A lower bound worked in full for H₃NOH⁺, (4e, 4o)

The model geometry is Cs, with these bond lengths in Å: N–O 1.38; N–H1, N–H2 1.03; N–H3 1.03; O–H4 0.97. Angles: H3–N–O 105°, H1–N–O 113°, H4–O–N 109°. Dihedrals: H1–N–O–H4 63°, H3–N–O–H4 180°. H is the Coulomb Hamiltonian of 4 electrons in the 4 natural orbitals of a ¹A′ CASSCF/cc-pVDZ solution, with 7 inner orbitals (6 a′, 1 a″) kept full.

Orbitals (Cs labels; main atomic weights):
1 (a′): σ(N–H1, N–H2); N 2p 41%, H1/H2 1s 33%
2 (a″): σ(N–H1, N–H2); N 2p 64%, H1/H2 1s 33%
3 (a″): σ*(N–H1, N–H2); H1/H2 1s 62%, N 2p 31%
4 (a′): σ*(N–H1, N–H2); H1/H2 1s 58%, N 2s 16%, non-valence 10%

With E_pq = Σ_σ a†_pσ a_qσ, and leaving out the constant energy of the nuclei and inner orbitals, H = Σ h_pq E_pq + ½ Σ (pq|rs)(E_pq E_rs − δ_qr E_ps). The integrals below, rounded to whole millihartrees (mEh), define this finite model, whose lower bounds say nothing about the continuum. Those not related to them by permutation symmetry are zero.
h₁₁ = −3009, h₂₂ = −2724, h₃₃ = −1795, h₄₄ = −1860, h₁₄ = 357, h₂₃ = −292
(11|11) = 707, (22|22) = 624, (33|33) = 658, (44|44) = 678, (11|22) = 614, (11|33) = 609, (11|44) = 670, (22|33) = 620, (22|44) = 597, (33|44) = 621
(12|12) = 130, (13|13) = 52, (14|14) = 155, (23|23) = 152, (24|24) = 67, (34|34) = 136
(11|14) = −141, (11|23) = 85, (12|13) = −21, (12|24) = 39, (12|34) = −121, (13|24) = −57, (13|34) = 35, (14|22) = −87, (14|23) = −120, (14|33) = −96, (14|44) = −126, (22|23) = 101, (23|33) = 117, (23|44) = 71, (24|34) = −54

Enclose its lowest singlet energy E by a trial state and a certificate short enough to check.

Energy bounds are rounded outwards (lower ones down, upper ones up), and floors on eigenvalues and the certificate's constant are rounded down. Gaps come from the printed energies.

The determinant Φ with occupations |2200⟩ has E₀ = 2h₁₁ + 2h₂₂ + (11|11) + (22|22) + 4(11|22) − 2(12|12) = −7939. These orthogonal functions have its spin:
E₃₂E₄₁Φ, with squared norm 4 and coupling to Φ −2(13|24) + 4(14|23) = −366
E₃₂²Φ/2, with coupling to Φ (23|23) = 152, lies −2h₂₂ + 2h₃₃ − (22|22) + (33|33) − 4(11|22) + 4(11|33) + 2(12|12) − 2(13|13) = 2028 above it
E₄₁²Φ/2, with coupling to Φ (14|14) = 155
E₄₂²Φ/2, with coupling to Φ (24|24) = 67
E₃₁²Φ/2, with coupling to Φ (13|13) = 52
On Φ and these, H − E₀ has the lower triangle [0; −366, 9586; 152, −238, 2028; 155, −238, 0, 2327; 67, 356, 136, 130, 1956; 52, 356, 130, 136, 0, 2359]. The coefficients 1, 0.04, −0.07, −0.06, −0.03, −0.02 give E ≤ −7939 − 36.1232/1.0162 ≤ −7974.54. Full CI, which is numerically exact, gives E ≤ −7981.882, so the correlation energy E₀ − E is 42.882 mEh.

On 4 electrons, H is a sum over pairs of K = (h + h′)/3 + v, where h and h′ act on the pair's two electrons and v is their repulsion. A singlet has on average 3 singlet and 3 triplet pairs. Each costs at least K's lowest eigenvalue for its spin (the D condition). The normalized pair 11 has 2×(−3009)/3 + 707 = −1299.0, and 12 has (−3009 − 2724)/3 + 614 ± 130. Here are K's blocks, as rounded lower triangles, each with a floor on its eigenvalues that was proved by exact elimination.
Singlet 11, 14, 22, 23, 33, 44: [−1299.0; −31.1, −798.0; 130.0, 55.2, −1192.0; −29.7, −178.0, 5.2, −734.3; 52.0, 49.5, 152.0, 27.8, −538.7; 155.0, −9.9, 67.0, −76.4, 136.0, −562.0] ≥ −1406.1
Singlet 12, 13, 24, 34: [−1167.0; −33.3, −940.3; 71.0, −241.0, −864.0; −177.0, 58.0, −80.3, −461.3] ≥ −1218.5
Triplet 12, 13, 24, 34: [−1427.0; 8.7, −1044.3; 7.0, −1.0, −998.0; 63.0, 12.0, 27.7, −733.3] ≥ −1432.9
Triplet 14, 23: [−1108.0; −64.0, −1038.3] ≥ −1146.1
So E ≥ −3×1406.1 − 3×1432.9 = −8517.0, a gap of 1248% of the correlation energy.

Holes give the Q condition. The full shell has the Fock elements F₁₁ = −3009 + 707 + 2×614 − 130 + 2×609 − 52 + 2×670 − 155 = 1147, F₂₂ = −2724 + 624 + 2×614 − 130 + 2×620 − 152 + 2×597 − 67 = 1213, F₃₃ = −1795 + 658 + 2×609 − 52 + 2×620 − 152 + 2×621 − 136 = 2223, F₄₄ = −1860 + 678 + 2×670 − 155 + 2×597 − 67 + 2×621 − 136 = 2236, F₁₄ = −350 and F₂₃ = 313, and the energy tr(h + F) = −2569. Its 4 holes have −F for h and the same repulsion, and form 3 singlet and 3 triplet pairs.
Singlet 11, 14, 22, 23, 33, 44: [−57.7; −34.4, −302.7; 130.0, 55.2, −184.7; −29.7, −178.0, −4.7, −373.3; 52.0, 49.5, 152.0, 17.9, −824.0; 155.0, −13.2, 67.0, −76.4, 136.0, −812.7] ≥ −978.4
Singlet 12, 13, 24, 34: [−42.7; −40.3, −462.3; 68.7, −241.0, −485.7; −177.0, 55.7, −87.3, −729.3] ≥ −789.2
Triplet 12, 13, 24, 34: [−302.7; 1.7, −566.3; 9.3, −1.0, −619.7; 63.0, 14.3, 20.7, −1001.3] ≥ −1008.5
Triplet 14, 23: [−612.7; −64.0, −677.3] ≥ −716.8
So E ≥ −2569 − 3×978.4 − 3×1008.5 = −8529.7, a gap of 1278%.

Subtracting squares first does better. Let γ_pq = ⟨E_pq⟩ and Γ_pq,rs = Σ_στ ⟨a†_pσ a†_qτ a_sτ a_rσ⟩ = Γ_qp,sr = Γ_rs,pq in a real state, so that ⟨H⟩ = Σ h_pq γ_pq + ½ Σ (pr|qs) Γ_pq,rs. ‖B‖² is ⟨B†B⟩ summed over any spin components, and P†_pq = a†_p↑a†_q↓ + a†_q↑a†_p↓ (one term if p = q).
s₁ = ‖E₁₂ − 0.72E₄₃ + 0.54E₂₄‖² = γ₂₂ + 0.5184γ₃₃ + 0.2916γ₄₄ + Γ₁₂,₂₁ + 0.2916Γ₂₄,₄₂ + 0.5184Γ₃₄,₄₃ − 1.44Γ₁₃,₂₄ + 1.08Γ₁₄,₂₂ − 0.7776Γ₂₃,₄₄
s₂ = ‖P†₂₂ + 0.51P†₁₁ + 0.1P†₃₃ + 0.07P†₄₄‖² = 1.275 − 0.2601γ₁₁ − γ₂₂ − 0.01γ₃₃ − 0.0049γ₄₄ + 0.13005Γ₁₁,₁₁ + 0.5Γ₂₂,₂₂ + 0.005Γ₃₃,₃₃ + 0.00245Γ₄₄,₄₄ + 0.51Γ₁₁,₂₂ + 0.051Γ₁₁,₃₃ + 0.0357Γ₁₁,₄₄ + 0.1Γ₂₂,₃₃ + 0.07Γ₂₂,₄₄ + 0.007Γ₃₃,₄₄
s₃ = ‖P†₁₂ + 0.23P†₂₄ − 0.1P†₃₄‖² = 2.1258 − γ₁₁ − 1.0529γ₂₂ − 0.01γ₃₃ − 0.0629γ₄₄ − 0.46γ₁₄ + 0.046γ₂₃ + Γ₁₂,₁₂ + Γ₁₂,₂₁ + 0.0529Γ₂₄,₂₄ + 0.0529Γ₂₄,₄₂ + 0.01Γ₃₄,₃₄ + 0.01Γ₃₄,₄₃ + 0.46Γ₁₂,₂₄ − 0.2Γ₁₂,₃₄ + 0.46Γ₁₂,₄₂ − 0.2Γ₁₂,₄₃ − 0.046Γ₂₄,₃₄ − 0.046Γ₂₄,₄₃
s₄ = ‖E₁₄ − 0.81E₂₃ + 0.14E₄₁ − 0.13E₃₂‖² = 0.0196γ₁₁ + 0.0169γ₂₂ + 0.6561γ₃₃ + γ₄₄ + 1.0196Γ₁₄,₄₁ + 0.673Γ₂₃,₃₂ + 0.28Γ₁₁,₄₄ − 0.4868Γ₁₂,₄₃ − 1.6564Γ₁₃,₄₂ + 0.2106Γ₂₂,₃₃
s₅ = ‖P†₁₁ − 0.52P†₂₂ + 0.08P†₄₄ − 0.03P†₃₃‖² = 1.2777 − γ₁₁ − 0.2704γ₂₂ − 0.0009γ₃₃ − 0.0064γ₄₄ + 0.5Γ₁₁,₁₁ + 0.1352Γ₂₂,₂₂ + 0.00045Γ₃₃,₃₃ + 0.0032Γ₄₄,₄₄ − 0.52Γ₁₁,₂₂ − 0.03Γ₁₁,₃₃ + 0.08Γ₁₁,₄₄ + 0.0156Γ₂₂,₃₃ − 0.0416Γ₂₂,₄₄ − 0.0024Γ₃₃,₄₄
s₆ = ‖E₂₄ − 0.93E₁₃ + 0.06E₄₂ − 0.06E₃₁‖² = 0.0036γ₁₁ + 0.0036γ₂₂ + 0.8649γ₃₃ + γ₄₄ + 0.8685Γ₁₃,₃₁ + 1.0036Γ₂₄,₄₂ + 0.1116Γ₁₁,₃₃ − 0.2316Γ₁₂,₃₄ − 1.8672Γ₁₄,₃₂ + 0.12Γ₂₂,₄₄
s₇ = ‖E₄₃ − 0.82E₁₂ + 0.73E₁₃‖² = 0.6724γ₂₂ + 1.5329γ₃₃ − 1.1972γ₂₃ + 0.6724Γ₁₂,₂₁ + 0.5329Γ₁₃,₃₁ + Γ₃₄,₄₃ − 1.1972Γ₁₂,₃₁ − 1.64Γ₁₃,₂₄ + 1.46Γ₁₃,₃₄
s₈ = ‖E₁₄ + 0.75E₂₃ − 0.4E₁₁ + 0.39E₂₂‖² = 0.16γ₁₁ + 0.1521γ₂₂ + 0.5625γ₃₃ + γ₄₄ − 0.8γ₁₄ + 0.585γ₂₃ + 0.16Γ₁₁,₁₁ − 0.312Γ₁₂,₁₂ + Γ₁₄,₄₁ + 0.1521Γ₂₂,₂₂ + 0.5625Γ₂₃,₃₂ − 0.8Γ₁₁,₁₄ − 0.6Γ₁₂,₁₃ + 0.78Γ₁₂,₄₂ + 1.5Γ₁₃,₄₂ + 0.585Γ₂₂,₂₃
s₉ = ‖E₁₃ − 0.6E₂₁‖² = 0.36γ₁₁ + γ₃₃ + 0.36Γ₁₂,₂₁ + Γ₁₃,₃₁ − 1.2Γ₁₁,₂₃
s₁₀ = ‖E₂₃ + 0.81E₁₄ + 0.04E₃₂ + 0.01E₄₁‖² = 0.0001γ₁₁ + 0.0016γ₂₂ + γ₃₃ + 0.6561γ₄₄ + 0.6562Γ₁₄,₄₁ + 1.0016Γ₂₃,₃₂ + 0.0162Γ₁₁,₄₄ + 0.0848Γ₁₂,₄₃ + 1.6208Γ₁₃,₄₂ + 0.08Γ₂₂,₃₃

In ⟨H⟩ − 65.5s₁ − 374s₂ − 153.6s₃ − 353s₄ − 122s₅ − 190s₆ − 31.5s₇ − 22s₈ − 31.2s₉ − 24s₁₀, these coefficients change:
constant: −1.275×374 − 2.1258×153.6 − 1.2777×122 ≥ −959.26
γ₁₁: −3009 + 0.2601×374 + 153.6 − 0.0196×353 + 122 − 0.0036×190 − 0.16×22 − 0.36×31.2 − 0.0001×24 ≈ −2658.48
γ₂₂: −2724 − 65.5 + 374 + 1.0529×153.6 − 0.0169×353 + 0.2704×122 − 0.0036×190 − 0.6724×31.5 − 0.1521×22 − 0.0016×24 ≈ −2252
γ₃₃: −1795 − 0.5184×65.5 + 0.01×374 + 0.01×153.6 − 0.6561×353 + 0.0009×122 − 0.8649×190 − 1.5329×31.5 − 0.5625×22 − 31.2 − 24 ≈ −2335.37
γ₄₄: −1860 − 0.2916×65.5 + 0.0049×374 + 0.0629×153.6 − 353 + 0.0064×122 − 190 − 22 − 0.6561×24 ≈ −2447.57
γ₁₄: 714 + 0.46×153.6 + 0.8×22 ≈ 802.26
γ₂₃: −584 − 0.046×153.6 + 1.1972×31.5 − 0.585×22 ≈ −566.22
Γ₁₁,₁₁: 353.5 − 0.13005×374 − 0.5×122 − 0.16×22 ≈ 240.34
Γ₁₂,₁₂: 614 − 153.6 + 0.312×22 ≈ 467.26
Γ₁₂,₂₁: 130 − 65.5 − 153.6 − 0.6724×31.5 − 0.36×31.2 ≈ −121.51
Γ₁₃,₃₁: 52 − 0.8685×190 − 0.5329×31.5 − 31.2 ≈ −161
Γ₁₄,₄₁: 155 − 1.0196×353 − 22 − 0.6562×24 ≈ −242.67
Γ₂₂,₂₂: 312 − 0.5×374 − 0.1352×122 − 0.1521×22 ≈ 105.16
Γ₂₃,₃₂: 152 − 0.673×353 − 0.5625×22 − 1.0016×24 ≈ −121.98
Γ₂₄,₂₄: 597 − 0.0529×153.6 ≈ 588.87
Γ₂₄,₄₂: 67 − 0.2916×65.5 − 0.0529×153.6 − 1.0036×190 ≈ −150.91
Γ₃₃,₃₃: 329 − 0.005×374 − 0.00045×122 ≈ 327.08
Γ₃₄,₃₄: 621 − 0.01×153.6 ≈ 619.46
Γ₃₄,₄₃: 136 − 0.5184×65.5 − 0.01×153.6 − 31.5 ≈ 69.01
Γ₄₄,₄₄: 339 − 0.00245×374 − 0.0032×122 ≈ 337.69
Γ₁₁,₁₄: −282 + 0.8×22 = −264.4
Γ₁₁,₂₂: 130 − 0.51×374 + 0.52×122 = 2.7
Γ₁₁,₂₃: −42 + 1.2×31.2 = −4.56
Γ₁₁,₃₃: 52 − 0.051×374 + 0.03×122 − 0.1116×190 ≈ 15.38
Γ₁₁,₄₄: 155 − 0.0357×374 − 0.28×353 − 0.08×122 − 0.0162×24 ≈ 32.66
Γ₁₂,₁₃: 170 + 0.6×22 = 183.2
Γ₁₂,₂₄: 78 − 0.46×153.6 ≈ 7.34
Γ₁₂,₃₁: −42 + 1.1972×31.5 ≈ −4.29
Γ₁₂,₃₄: −114 + 0.2×153.6 + 0.2316×190 ≈ −39.28
Γ₁₂,₄₂: −174 − 0.46×153.6 − 0.78×22 ≈ −261.82
Γ₁₂,₄₃: −240 + 0.2×153.6 + 0.4868×353 − 0.0848×24 ≈ −39.47
Γ₁₃,₂₄: −242 + 1.44×65.5 + 1.64×31.5 = −96.02
Γ₁₃,₃₄: 70 − 1.46×31.5 = 24.01
Γ₁₃,₄₂: −240 + 1.6564×353 − 1.5×22 − 1.6208×24 = 272.81
Γ₁₄,₂₂: 78 − 1.08×65.5 = 7.26
Γ₁₄,₃₂: −114 + 1.8672×190 ≈ 240.77
Γ₂₂,₂₃: 202 − 0.585×22 = 189.13
Γ₂₂,₃₃: 152 − 0.1×374 − 0.2106×353 − 0.0156×122 − 0.08×24 ≈ 36.44
Γ₂₂,₄₄: 67 − 0.07×374 + 0.0416×122 − 0.12×190 ≈ 23.1
Γ₂₃,₄₄: −108 + 0.7776×65.5 ≈ −57.07
Γ₂₄,₃₄: 142 + 0.046×153.6 ≈ 149.07
Γ₂₄,₄₃: −108 + 0.046×153.6 ≈ −100.93
Γ₃₃,₄₄: 136 − 0.007×374 + 0.0024×122 ≈ 133.67
Sharing each, unrounded, among its equal moments gives new integrals, and a new K.
Singlet 11, 14, 22, 23, 33, 44: [−1291.64; 2.13, −1274.68; 2.70, 5.13, −1291.01; −3.22, −0.62, 0.27, −1031.10; 15.38, 49.50, 36.44, 32.00, −902.76; 32.66, 10.90, 23.10, −40.35, 133.67, −956.33] ≥ −1295.08
Singlet 12, 13, 24, 34: [−1291.08; −4.91, −1216.62; 6.47, 88.40, −1128.56; −39.38, 49.71, −70.31, −905.84] ≥ −1295.10
Triplet 12, 13, 24, 34: [−1048.05; −0.63, −894.61; 0.87, −184.42, −826.74; 0.10, −25.70, 30.63, −1043.86] ≥ −1048.32
Triplet 14, 23: [−789.35; −241.38, −787.14] ≥ −1029.64
So E ≥ −959.26 − 3×1295.10 − 3×1048.32 = −7989.52, a gap of 18%, and with the short trial state −7989.52 ≤ E ≤ −7974.54.

What each square buys, with the weights optimized afresh each time:
square | E ≥ with those up to it | E ≥ with all but it
s₁ | −8295 | −8029.2
s₂ | −8179.0 | −8248
s₃ | −8061.7 | −8059.9
s₄ | −8025.2 | −8055.3
s₅ | −8009.3 | −8001.7
s₆ | −8003.1 | −7996.7
s₇ | −8000.0 | −8002.2
s₈ | −7991.6 | −7998.2
s₉ | −7988.6 | −7991.6
s₁₀ | −7988.1 | −7988.6

A semidefinite program over all squares of aa, a†a† and a†a (DQG) certifies −7983.042 (a gap of 2.7%, in 0.02 s). Adding T1 and T2′, the sums of two squares of cubic operators whose three-electron terms cancel, gives −7981.896 (a gap of 0.033%, in 0.04 s).